One qubit and two modes with longitudinal and transverse coupling

With Pauli matrices X, Y, Z and untruncated oscillators a and b, in units of a's quantum,
H = a†a + b†b + 0.4Z(a + a†) + 0.4X(b + b†).
Bound the ground energy E from below, by sums of squares and by constraints on the ground state's moments.

Bounds are rounded outwards (lower ones down, upper ones up). Gaps and percentages come from the printed numbers, unless stated otherwise.

H is real and commutes with X(−1)^(a†a) and Z(−1)^(b†b). A Ritz state with up to 6 quanta gives E ≤ −0.28333787, which is S ≈ 0.283 below the uncoupled level at 0. Dropping the squares A†A with A = 0.4Z + a and A†A with A = 0.4X + b leaves −0.32, so E ≥ −0.3200, a gap of 0.13 S.

Any other squares A†A may be dropped too, if what remains acts on the qubit alone. Letting A combine a, a†, b, b† and qubit operators of the same symmetry gives no real gain. Further terms in A, the best pair first:
iYb and iYb†: −0.2868, 91% closed (in their place, the pair with iYa would reach about −0.2868).

Pruned and rounded, such a certificate is H = R + Σ Qᵢⱼvᵢ†vⱼ, with Q positive semidefinite and given by its lower triangle:
v = (Z, a, a†, iYb, iYb†),
Q = [0.265; 0.361, 0.988; 0.039, 0, 0.012; 0.361, 0, 0.106, 0.988; 0.039, 0.106, 0, 0, 0.012].
Expanding reproduces H's terms with oscillators, here up to adjoints:
Za: 0.361 + 0.039 = 0.4
Xb: 0.361 + 0.039 = 0.4
a†a: 0.988 + 0.012 = 1
b†b: 0.988 + 0.012 = 1
iYab: −0.106 + 0.106 = 0
What remains is R = −0.289, so E ≥ −0.289. This short version closes 85% of the first gap.

Allowing every A that is linear in the oscillators is the same as minimizing ⟨H⟩ over moments of degree 2 with all ⟨A†A⟩ ≥ 0, and gives −0.2868. An eigenstate also has ⟨[H, O]⟩ = 0, which that optimum violates. For example, with shares from unrounded bounds:
[H, Za] = −0.4 − Za − 0.8i(Yab + Yb†a) has the mean 0.015. Imposed alone, it closes 3.9% of what is left.
[H, Xb] = −0.4 − Xb + 0.8i(Yab + Ya†b) has the mean 0.015. Imposed alone, it closes 3.9% of what is left.
A ground state has ⟨O†[H, O]⟩ ≥ 0 as well, since O cannot lower its energy. The cases that limit the fourth moments are
O = a²: ⟨0.8Za†²a + 2a†²a²⟩ ≤ 0.
O = ab: ⟨0.4(Xa†b†a + Za†b†b) + 2a†b†ab⟩ ≤ 0.
O = b²: ⟨0.8Xb†²b + 2b†²b²⟩ ≤ 0.

In the table O runs over the products whose commutator fits the degree, and ⟨Oᵢ†[H, Oⱼ]⟩ is a positive matrix.
constraints | moments | lower bound | gap/S | time
degree 2: squares | 8 | −0.2868 | 0.012 | 10 ms
and [H, O] | 8 | −0.2865 | 0.011 | 10 ms
and O†[H, O] | 8 | −0.2865 | 0.011 | 20 ms
degree 4: squares alone | 37 | −0.2868 | 0.012 | 40 ms
and O†[H, O] for O = a², ab, b² | 37 | −0.283393 | 1.9e-4 | 30 ms
and [H, O] | 37 | −0.283370 | 1.1e-4 | 30 ms
and O†[H, O] | 37 | −0.28333817 | 1.1e-6 | 30 ms
Squares of degree 4 alone gain nothing, as their quartic terms cannot cancel. The solver's residuals are bounded with the ground state's ‖aᵏψ‖ ≤ 0.4ᵏ and ‖bᵏψ‖ ≤ 0.4ᵏ, which follow from taking those powers for O. Maximizing ⟨H⟩ under the last row's constraints gives E ≤ −0.2833335 with no trial state.

With ⟨H⟩ held below the Ritz bound, the sixth row encloses these moments of the equal mixture of ground states:
moment | first row's optimum (uncertified) | proved
⟨Za⟩ | −0.330 | [−0.3210, −0.3203]
⟨Xb⟩ | −0.330 | [−0.3210, −0.3203]
⟨a²⟩ | 0.132 | [0.1281, 0.1284]
⟨a†a⟩ | 0.121 | [0.1145, 0.1152]
⟨b†b⟩ | 0.121 | [0.1145, 0.1152]